The monomer–dimer gas on a two-dimensional net with coordination 2, 4 and 5

The infinite net has sites A to E in each cell (r₁,r₂). The bonds are A–B, A–E(0,−1), B–B(1,0), B–C, C–C(1,0), C–D, C–D(−1,0), D–D(1,0), D–E, E–E(1,0) and their translates, where a bare letter means cell 0. Dimers cover bonds, no two sharing a site, with activity z = 1/4. Bound the pressure p = lim (ln Z)/N per site.

Bounds are rounded outwards (lower ones down, upper ones up). Gaps and percentages come from the printed numbers.

By Heilmann–Lieb the matching polynomial's roots are real, with squares x ≤ 4(5 − 1) = 16. So p is the mean of g(x) = ½ ln(1 + (1/4)x), whose derivatives alternate in sign. By Godsil, ⟨xᵏ⟩ counts closed walks of length 2k on the tree of self-avoiding paths.

From A, the paths of 1, 2, … steps number 2, 6, 20, 64, 208, and the closed walks of 2, 4, … steps 2, 2² + 2×3 = 10, 2³ + 2×2×6 + 2×3² + 20 = 70, then 582 and 5394.
From B or E, the paths of 1, 2, … steps number 4, 11, 35, 114, 358, and the closed walks of 2, 4, … steps 4, 4² + 1 + 2×3 + 4 = 27, 4³ + 2×4×11 + 1² + 2×3² + 4² + 35 = 222, then 2053 and 20550.
From C or D, the paths of 1, 2, … steps number 5, 19, 61, 179, 510, and the closed walks of 2, 4, … steps 5, 5² + 3 + 4×4 = 44, 5³ + 2×5×19 + 3² + 4×4² + 61 = 449, then 4892 and 55263.
With two rings of 3 bonds per cell, the mean first departs from that on the tree of all non-reversing paths at k = 3: 1424/5 − 6×2/5 = 1412/5.

For k = 0, 1, …, the moments mₖ = ⟨xᵏ⟩ begin 1, 4, 152/5, 1412/5, 14472/5, 31404, 1766036/5, 4069300. The means of (16 − x)xᵏ begin 12, 168/5, 204, 1624, 74532/5, 746284/5.

A Gauss, Radau or Lobatto rule replaces the spectrum by a few weighted nodes with the same moments up to order K, fixing none, one or both ends of x's range as nodes. The others are the roots of a polynomial that is orthogonal under the weight which vanishes at those ends. The rule integrates a Hermite interpolant of g, whose remainder has one sign, so rules with a node at 0 give lower bounds and the others upper bounds.
K = 1: Lobatto gives (3/4) g(0) + (1/4) g(16), so p ≥ 0.201.
   Gauss gives g(4), so p ≤ 0.347.
K = 2: Radau gives (9/19) g(0) + (10/19) g(38/5), so p ≥ 0.280.
   Radau gives (10/11) g(14/5) + (1/11) g(16) ≈ 0.2412 + 0.0732, so p ≤ 0.315.
K = 3: Lobatto gives (687/1700) g(0) + 0.5574 g(85/14) + (107/2780) g(16) ≈ 0 + 0.25735 + 0.03097, so p ≥ 0.2883.
   Gauss, from the roots of 30x² − 335x + 428, gives 0.69254 g(1.4715) + 0.30746 g(9.6951) ≈ 0.1085 + 0.1892, so p ≤ 0.2977.
K = 4: Radau, from the roots of 321x² − 4676x + 12875, gives 0.3052 g(0) + 0.49482 g(3.6862) + 0.2000 g(10.88) ≈ 0 + 0.16159 + 0.13137, so p ≥ 0.2929.
   Radau, from the roots of 687x² − 6580x + 6745, gives 0.626668 g(1.16735) + 0.356396 g(8.41052) + 0.01694 g(16) ≈ 0.08023 + 0.20176 + 0.01363, so p ≤ 0.2957.
K = 5: Lobatto, from the roots of 1065x² − 13944x + 33185, gives 0.2768 g(0) + 0.47539 g(3.1264) + 0.240575 g(9.96653) + 0.007252 g(16) ≈ 0 + 0.13727 + 0.15040 + 0.00584, so p ≥ 0.29351.
   Gauss, from the roots of 19647x³ − 350112x² + 1501735x − 911848, gives 0.49949 g(0.72464) + 0.35685488 g(5.5450553) + 0.143654 g(11.5504) ≈ 0.041582 + 0.155183 + 0.097526, so p ≤ 0.29430.
K = 6: Radau, from the roots of 32566x³ − 678537x² + 3919786x − 5450419, gives 0.2206 g(0) + 0.40029 g(2.0409) + 0.265227 g(6.88635) + 0.11392 g(11.909) ≈ 0 + 0.08251 + 0.13277 + 0.07864, so p ≥ 0.29392.
   Radau, from the roots of 3490338x³ − 57784461x² + 224512110x − 118657147, gives 0.466262 g(0.625365) + 0.359296 g(4.95163) + 0.1716156 g(10.97856) + 0.0028266 g(16) ≈ 0.033865 + 0.144714 + 0.113294 + 0.002275, so p ≤ 0.29415.

Gaps are relative to the last row's midpoint, p ≈ 0.294, and some odd K are skipped.
K | p ≥ | p ≤ | gap/p
6 | 0.29392 | 0.29415 | 0.078%
7 | 0.293965 | 0.294034 | 0.023%
8 | 0.293999 | 0.294021 | 0.0075%
10 | 0.2940072 | 0.2940093 | 0.00071%
12 | 0.29400792 | 0.29400813 | 7.1×10⁻⁵%
These rules and 15 exact moments took 2 s. The Mayer series begins 1/2 − 19/40 + 353/480 − 1809/1280 ≈ −0.6529, with growing terms from the second on. Over a range of z, K = 8 gives:
z | p ≥ | p ≤
1/16 | 0.103186 | 0.103187
1/8 | 0.179766 | 0.179768
1/4 | 0.293999 | 0.294021
1/2 | 0.44962 | 0.44993
1 | 0.6449 | 0.6472
5/2 | 0.952 | 0.967

The covered share of the sites is ρ = ⟨zx/(1 + zx)⟩. Its derivatives in x alternate too, and the rules without the top node are Padé approximants. These are the first few.
ρ ≤ 4z/(1 + 4z) = 0.5000
ρ ≥ 20z/(5 + 38z) ≥ 0.3448
ρ ≤ (120z + 428z²)/(30 + 335z + 428z²) ≤ 0.4040
ρ ≥ (6420z + 44728z²)/(1605 + 23380z + 64375z²) ≥ 0.3835
ρ ≤ (392940z + 4015896z² + 4559240z³)/(98235 + 1750560z + 7508675z² + 4559240z³) ≤ 0.3907
K = 12 gives 0.3888951 ≤ ρ ≤ 0.3888978. The Bethe approximation, which ignores rings, gives p ≈ 0.29427, and that lies 0.089% of p above the upper bound.